CN¹²⁺ at a bond length of 0.8: finding a lower bound with a short, complete proof

An electron moves around two fixed nuclei on the z axis: A, of charge 7, at z = −0.4, and B, of charge 6, at z = 0.4. Its distances are a from A and b from B. E is the ground-state energy. In atomic units, without the constant Coulomb energy between A and B,
  H = −∇²/2 + V, with V = −7/a − 6/b.
A large variational calculation gives a computed E, which guides the searches but is not used in the proofs. The task is to prove a lower bound without a basis set, and to find an upper bound.

Use the prolate spheroidal coordinates λ = 5(a + b)/4 and μ = 5(a − b)/4, and let p = λ² − μ², so that λ ≥ 1, −1 ≤ μ ≤ 1 and V = 5μ/(2p) − 65λ/(2p). The lowest state is unique and has no nodes, so it is a function of λ and μ. With Δ = ∇²,
  |∇λ|² = 25(λ² − 1)/(4p), |∇μ|² = 25(1 − μ²)/(4p), ∇λ·∇μ = 0, Δλ = 25λ/(2p), Δμ = −25μ/(2p).

The local energy of φ = exp(−S) is
  W = Hφ/φ = V + ΔS/2 − |∇S|²/2.
For any state ψ of this form, integration by parts gives ⟨ψ|H − W|ψ⟩ = ∫|∇ψ − ψ∇φ/φ|²/2 ≥ 0, so E ≥ inf W (Barta's inequality). Here S must be finite inside the region. It may have cusps, but no kink across a surface, which would add a delta function to W. To be checked by hand, the proof must be short, so allow at most 15 terms in the numerator of W minus a constant, as one fraction in λ and μ. Limits are for ε → 0⁺. Proved bounds are rounded outwards, the window comes from the printed bounds, and its percentage is rounded up.

A beam search adds simple terms to S one at a time, within that limit, with constants sized from the variational calculation. At each step it keeps up to three forms of S, judged by their gap to the computed E and the length of the numerator, and in all it tries about 70. The steps below retrace the start of the winning form, and show in hindsight that all but the last fall short of the final bound. Each new term is compared with others that are picked afterwards, from those that do clearly worse, or from the best few of those that are too long for the search.

Start with S = αλ + βμ, for which
  W = −25α²(λ² − 1)/(8p) − 25β²(1 − μ²)/(8p) + 5(5α − 26)λ/(4p) + 5(2 − 5β)μ/(4p).
A search over simple configurations finds a few that bound inf W from above.
  At λ = 1, μ = 1 − ε (at B), εW tends to C₁ = 25α/8 − 25β/8 − 15, which must not be negative.
  At λ = 1.2, μ = −1 (on the axis, 0.080 from A), W is W₁ = −25α²/8 + 375α/22 + 625β/44 − 2075/22.
So inf W ≤ W₁ + 50C₁/11 = −25α²/8 + 125α/4 − 325/2 = −675/8 − 25(α − 5)²/8. Whatever the coefficients, that is at most −84.

Some candidates for a term γf, with all the coefficients optimized (computed):
  f | terms in the numerator | best γ | inf W
  λμ² | 11 | −1.5 | −46
  μ² | 7 | −1.2 | −35
  ln(2 + λ² − μ²) | 22 | 2.8 | −40
  ln(1.5 + μ) | 11 | 3.1 | −43
Another candidate within the limit, ln(1 + μ²), does better at this step. But the winning form has f = μ², for which Δf = 25(1 − 3μ²)/(2p), so that S = αλ + βμ + γμ² and
  W = 25γ(1 − μ²)/(4p) − 25α²(λ² − 1)/(8p) + 5(5α − 26)λ/(4p) + 5(2 − 5β)μ/(4p) − 25γμ²/(2p) − 25(1 − μ²)(β + 2γμ)²/(8p).
A search over simple configurations finds a few that bound inf W from above.
  At λ = 1.1, μ = −0.75 (0.14 from A), W is W₁ = −75α²/74 − 625β²/296 + 1875βγ/296 − 5625γ²/1184 + 2750α/259 + 1875β/259 − 6875γ/1036 − 2150/37.
  At λ = 1.4, μ = −1 (on the axis, 0.16 from A), W is W₂ = −25α²/8 + 875α/96 + 625β/96 − 625γ/48 − 50.
  At λ = 1.2, μ = 1 (on the axis, 0.080 from B), W is W₃ = −25α²/8 + 375α/22 − 625β/44 − 625γ/22 − 1825/22.
So inf W ≤ 13949W₁/18700 + 954W₂/4675 + W₃/20 = −9275α²/5984 − 9425β²/5984 + 28275βγ/5984 − 84825γ²/23936 + 222685α/20944 + 63025β/10472 − 189075γ/20944 − 86313/1496, which is concave. Whatever the coefficients, that is at most −33.7.

Some candidates for a term δf, with all the coefficients optimized (computed):
  f | terms in the numerator | best δ | inf W
  ln(λ) | 9 | −0.17 | −34.92
  μ/λ | 15 | −0.048 | −35.09
  μ³ | 9 | −0.35 | −33.11
  ln(λ² + μ²) | 25 | −0.25 | −34.85
  μ⁵ | 12 | −0.12 | −33.52
  λ² | 9 | no gain (meaning under about 1% of what is left to gain)
  1/(3 − μ) | 19 | −21 | −33.94
  λμ² | 13 | no gain
Another candidate within the limit, ln(0.5 + μ²), does better at this step. But the winning form has f = μ³, for which Δf = 75(μ − 2μ³)/(2p), so that S = αλ + βμ + γμ² + δμ³.
The winning form has two more terms, μ⁴ and μ⁵, which raise inf W to about −32.57 (computed). But no short proof is found beyond this step, so stop here.
This step's optimum has α ≈ 2.95, β ≈ 1.10, γ ≈ −1.32 and δ ≈ −0.353. To leave room to round the coefficients, aim for E ≥ −33.2. No short proof of that is found, so settle for E ≥ −33.5. The best bound proved along the way is E ≥ −32.7, with S = 44λ/15 + 4μ/3 − 23μ²/15 − 3μ³/5 + 2μ⁴/15 + 2μ⁵/15, but its proof is not short enough to check by hand.

Round the coefficients to fractions one at a time, optimizing the rest again. Repeat with larger denominators, and keep the shortest proof found. With S = 3λ + 1.15μ − 1.3μ² − 0.35μ³,
  p(V + 33.5) = 33.5λ² − 32.5λ + 2.5μ − 33.5μ²
  pΔS/2 = 18.75λ − 8.125 − 13.75μ + 24.375μ² + 13.125μ³
  p|∇S|²/2 = 28.125(λ² − 1) + 3.125(1 − μ²)(1.15 − 2.6μ − 1.05μ²)²
The variables separate, as p(W + 33.5) = F + G with
  F = 28.125 − 13.75λ + 5.375λ²
  G = −8.125 − 11.25μ − 9.125μ² + 13.125μ³ − 3.125(1 − μ²)(1.15 − 2.6μ − 1.05μ²)²
Numerically, F is lowest near λ = 1.28, at 19.33, and G near μ = 0.82, at −19.17. As p > 0, it is enough to prove F ≥ 19.2 and G ≥ −19.2.
Clearing the denominators of F,
  N = 40(F − 19.2) = 357 − 550λ + 215λ²
Put λ = 1 + w, with w ≥ 0. Then
  N = 22 − 120w + 215w²
    Its terms come closest to cancelling near w = 0.32, so try simple squares, including some that are small there, and choose among them by linear programming:
    = 20(1 − 3w)² + 2 + 35w²
Clearing the denominators of G,
  M = 640(19.2 + G) = 4443 + 4760μ − 11885μ² − 14480μ³ + 6485μ⁴ + 10920μ⁵ + 2205μ⁶
Put μ = 1 − 2v, with 0 ≤ v ≤ 1. Then
  M = 2448 − 62640v + 503440v² − 1318080v³ + 1506560v⁴ − 772800v⁵ + 141120v⁶
    = 1150(1 − 12v + 11v²)²(1 − v)² + 83(1 − v)(7 − 85v + 88v²)²/4 + 1125(1 − 12v + 11v²)²(1 − v)/4 + 187v²(4 − 5v²)²/4 + v(1 − v)²(2 + 7321v + 21681v² + 3204v³)/4 + v⁵ + v⁶/4
In the final forms, every term is a product of squares and of factors that are nonnegative in the allowed ranges, so W ≥ −33.5 everywhere, and E ≥ −33.5.

For an upper bound, try ψ = P exp(−S), with S = αλ and P a polynomial. With the parameters optimized (computed), a constant polynomial gives −25.84. Add up to three more terms, one at a time, for as long as each closes at least 5% of the gap to the computed E and leaves the working short.
For the first of them, 10 candidates are tried. The best, and a few of those that do clearly worse, would give:
  λ: −25.84
  λ²: −25.84
  μ²: −29.89
  λ²μ²: −29.74
Keep μ².
The other nine are tried for the next term, and are listed in the same way:
  λ: −29.89
  λ²μ²: −29.89
  λμ²: −29.89
  μ³: −31.32
Keep μ³.
The other eight are tried for the next term, and are listed in the same way:
  λ³: −31.32
  μ: −31.88
  λ: −31.32
  μ⁴: −31.62
Keep μ.

Take S = 3λ and P = 1 + 5μ² − 4μ³ − 2μ. By the variational principle E ≤ ⟨WP² + |∇P|²/2⟩/⟨P²⟩, where ⟨X⟩ is the mean of X with weight exp(−2S). Here
  W = V + ΔS/2 − |∇S|²/2 = 5(45 − 22λ + 4μ − 45λ²)/(8p)
  P² = 1 − 4μ + 14μ² − 28μ³ + 41μ⁴ − 40μ⁵ + 16μ⁶
  |∇P|²/2 = 25(1 − 10μ + 36μ² − 50μ³ − μ⁴ + 60μ⁵ − 36μ⁶)/(2p)
The volume element is proportional to λ² − μ², with μ from −1 to 1 and λ from 1 to ∞. Every integrand is then a polynomial times exp(−kλ), and the integrals Aₙ of λⁿ exp(−kλ) obey Aₙ = A₀ + nAₙ₋₁/k.
With the exact means, ⟨P²⟩ ≈ 11.052 and ⟨WP² + |∇P|²/2⟩ ≈ −352.12, which proves E ≤ −31.86.

Together, −33.5 ≤ E ≤ −31.86, a window of 1.64. The continuum starts at 0, so the state is bound, and the window is at most 5.2% of its binding energy.